Testing second-order perturbation theory for a quadratic-plus-quartic potential in three dimensions

(a) A particle in three dimensions has H = −∇² + V with V = r⁴/2 + r² (ħ²/2m = 1). E₀ is its lowest energy. Let C be the energy through second order in P = r⁴/2. First order is too high and the second-order term is negative, which suggests E₀ ≥ C. Prove or refute this.
(b) E₀ is its lowest energy with angular momentum ℓ = 1. The rest is as in (a).

Bounds are rounded outwards (lower ones down, upper ones up), and in the proof C is rounded towards E₀. Gaps and percentages come from the rounded numbers as printed.

(a) The ground state has no node, so work among radial states. Here ∇²ψ = ψ″ + 2ψ′/r, with weight r².

Without P the state is φ = e^(−r²/2), at energy 3. Averaging over the normalized φ², ⟨rⁿ⁺²⟩/⟨rⁿ⟩ = (n + 3)/2, so ⟨r²⟩ = 3/2, ⟨r⁴⟩ = 15/4, ⟨r⁶⟩ = 105/8 and ⟨r⁸⟩ = 945/16. Then the first order is ⟨r⁴/2⟩ = 15/8. The correction gφ solves −∇²g + 2rg′ = 15/8 − r⁴/2, and matching powers gives g = −r⁴/16 − 5r²/16. The second order is
  ⟨g(P − 15/8)⟩ = ⟨−r⁸/32 − 5r⁶/32 + 15r⁴/128 + 75r²/128⟩ = −945/512 − 525/256 + 225/512 + 225/256 = −165/64
so C = 3 + 15/8 − 165/64 = 147/64 < 2.2969.

For real W(r), integrating ‖ψ′ + Wψ‖² by parts gives H = A†A + U, with A = d/dr + W and U = V + div W − W², where div W = W′ + 2W/r (it is enough to treat ψ that vanish near r = 0). As A†A ≥ 0, E₀ ≥ inf U, and a number lies under U if the difference can be written with no negative term. With W = ar, U = r⁴/2 + (1 − a²)r² + 3a, and inf U is largest near a = 1.43. For W = 3r/2,
  div W = 9/2 and W² = 9r²/4
  U = r⁴/2 − 5r²/4 + 9/2
  U − 119/32 = r⁴/2 − 5r²/4 + 25/32 = (1/2)(r² − 5/4)² ≥ 0
so E₀ ≥ 119/32 > 3.7187. That exceeds C, so the claim is true here.

Upper bound. The mean energy of any trial state is at least E₀. The state ψ = e^(−ar²/2) has ⟨rⁿ⁺²⟩/⟨rⁿ⟩ = (n + 3)/(2a), and kinetic energy 3a/2. So ⟨H⟩ = 3a/2 + 15/(8a²) + 3/(2a), which has a minimum near a = 1.60, and a = 5/3 gives E₀ ≤ 5/2 + 27/40 + 9/10 = 163/40 = 4.075.

A more flexible state does better. Take ψ = (1 + 2r²/5)φ with φ = e^(−21r²/20), so that ψ′/φ = −21r³/25 − 13r/10. Averaging over the normalized φ², ⟨rⁿ⁺²⟩/⟨rⁿ⟩ = 5(n + 3)/21, so ⟨r²⟩ = 5/7, ⟨r⁴⟩ = 125/147, ⟨r⁶⟩ = 625/441 and ⟨r⁸⟩ = 3125/1029. Then
  norm = ⟨4r⁴/25 + 4r²/5 + 1⟩ = 20/147 + 4/7 + 1 = 251/147
  kinetic = ⟨441r⁶/625 + 273r⁴/125 + 169r²/100⟩ = 1 + 13/7 + 169/140 = 569/140
  potential = ⟨2r⁸/25 + 14r⁶/25 + 13r⁴/10 + r²⟩ = 250/1029 + 50/63 + 325/294 + 5/7 = 17635/6174
and E₀ ≤ (569/140 + 17635/6174)/(251/147) < 4.0532.

So 3.7187 ≤ E₀ ≤ 4.0532, a gap of 8.3% of the zero-point energy. Numerically (uncertified) E₀ ≈ 4.05193. On the same scale the lower bound misses it by 8.2%, and the upper bounds 4.0750 and 4.0532 by 0.57% and 0.031%. C ≈ 2.29688 lies below the numerical E₀ by 43% of that scale.

(b) Writing ψ = rYf(r), with Y a spherical harmonic, makes f a radial function in 5 dimensions, with ∇²f = f″ + 4f′/r and weight r⁴.

Without P the state is φ = e^(−r²/2), at energy 5. Averaging over the normalized φ², ⟨rⁿ⁺²⟩/⟨rⁿ⟩ = (n + 5)/2, so ⟨r²⟩ = 5/2, ⟨r⁴⟩ = 35/4, ⟨r⁶⟩ = 315/8 and ⟨r⁸⟩ = 3465/16. Then the first order is ⟨r⁴/2⟩ = 35/8. The correction gφ solves −∇²g + 2rg′ = 35/8 − r⁴/2, and matching powers gives g = −r⁴/16 − 7r²/16. The second order is
  ⟨g(P − 35/8)⟩ = ⟨−r⁸/32 − 7r⁶/32 + 35r⁴/128 + 245r²/128⟩ = −3465/512 − 2205/256 + 1225/512 + 1225/256 = −525/64
so C = 5 + 35/8 − 525/64 = 75/64 < 1.1719.

For real W(r), integrating ‖f′ + Wf‖² by parts gives H = A†A + U, with A = d/dr + W and U = V + div W − W², where div W = W′ + 4W/r (it is enough to treat f that vanish near r = 0). With W = ar, U = r⁴/2 + (1 − a²)r² + 5a, and inf U is largest near a = 1.60. For W = 3r/2,
  div W = 15/2 and W² = 9r²/4
  U = r⁴/2 − 5r²/4 + 15/2
  U − 215/32 = r⁴/2 − 5r²/4 + 25/32 = (1/2)(r² − 5/4)² ≥ 0
so E₀ ≥ 215/32 > 6.7187. That exceeds C, so the claim is true here.

Upper bound. The state f = e^(−ar²/2) has ⟨rⁿ⁺²⟩/⟨rⁿ⟩ = (n + 5)/(2a), and kinetic energy 5a/2. So ⟨H⟩ = 5a/2 + 35/(8a²) + 5/(2a), which has a minimum near a = 1.74, and a = 5/3 gives E₀ ≤ 25/6 + 63/40 + 3/2 = 869/120 < 7.2417.

A more flexible state does better. Take f = (1 + r²/2)φ with φ = e^(−9r²/8), so that f′/φ = −9r³/8 − 5r/4. Averaging over the normalized φ², ⟨rⁿ⁺²⟩/⟨rⁿ⟩ = 2(n + 5)/9, so ⟨r²⟩ = 10/9, ⟨r⁴⟩ = 140/81, ⟨r⁶⟩ = 280/81 and ⟨r⁸⟩ = 6160/729. Then
  norm = ⟨r⁴/4 + r² + 1⟩ = 35/81 + 10/9 + 1 = 206/81
  kinetic = ⟨81r⁶/64 + 45r⁴/16 + 25r²/16⟩ = 35/8 + 175/36 + 125/72 = 395/36
  potential = ⟨r⁸/8 + 3r⁶/4 + 3r⁴/2 + r²⟩ = 770/729 + 70/27 + 70/27 + 10/9 = 5360/729
and E₀ ≤ (395/36 + 5360/729)/(206/81) = 53435/7416 < 7.2054.

So 6.7187 ≤ E₀ ≤ 7.2054, a gap of 6.8% of the height above the bottom of the well. Numerically (uncertified) E₀ ≈ 7.20365. On the same scale the lower bound misses it by 6.7%, and the upper bounds 7.2417 and 7.2054 by 0.53% and 0.024%. C ≈ 1.17188 lies below the numerical E₀ by 84% of that scale.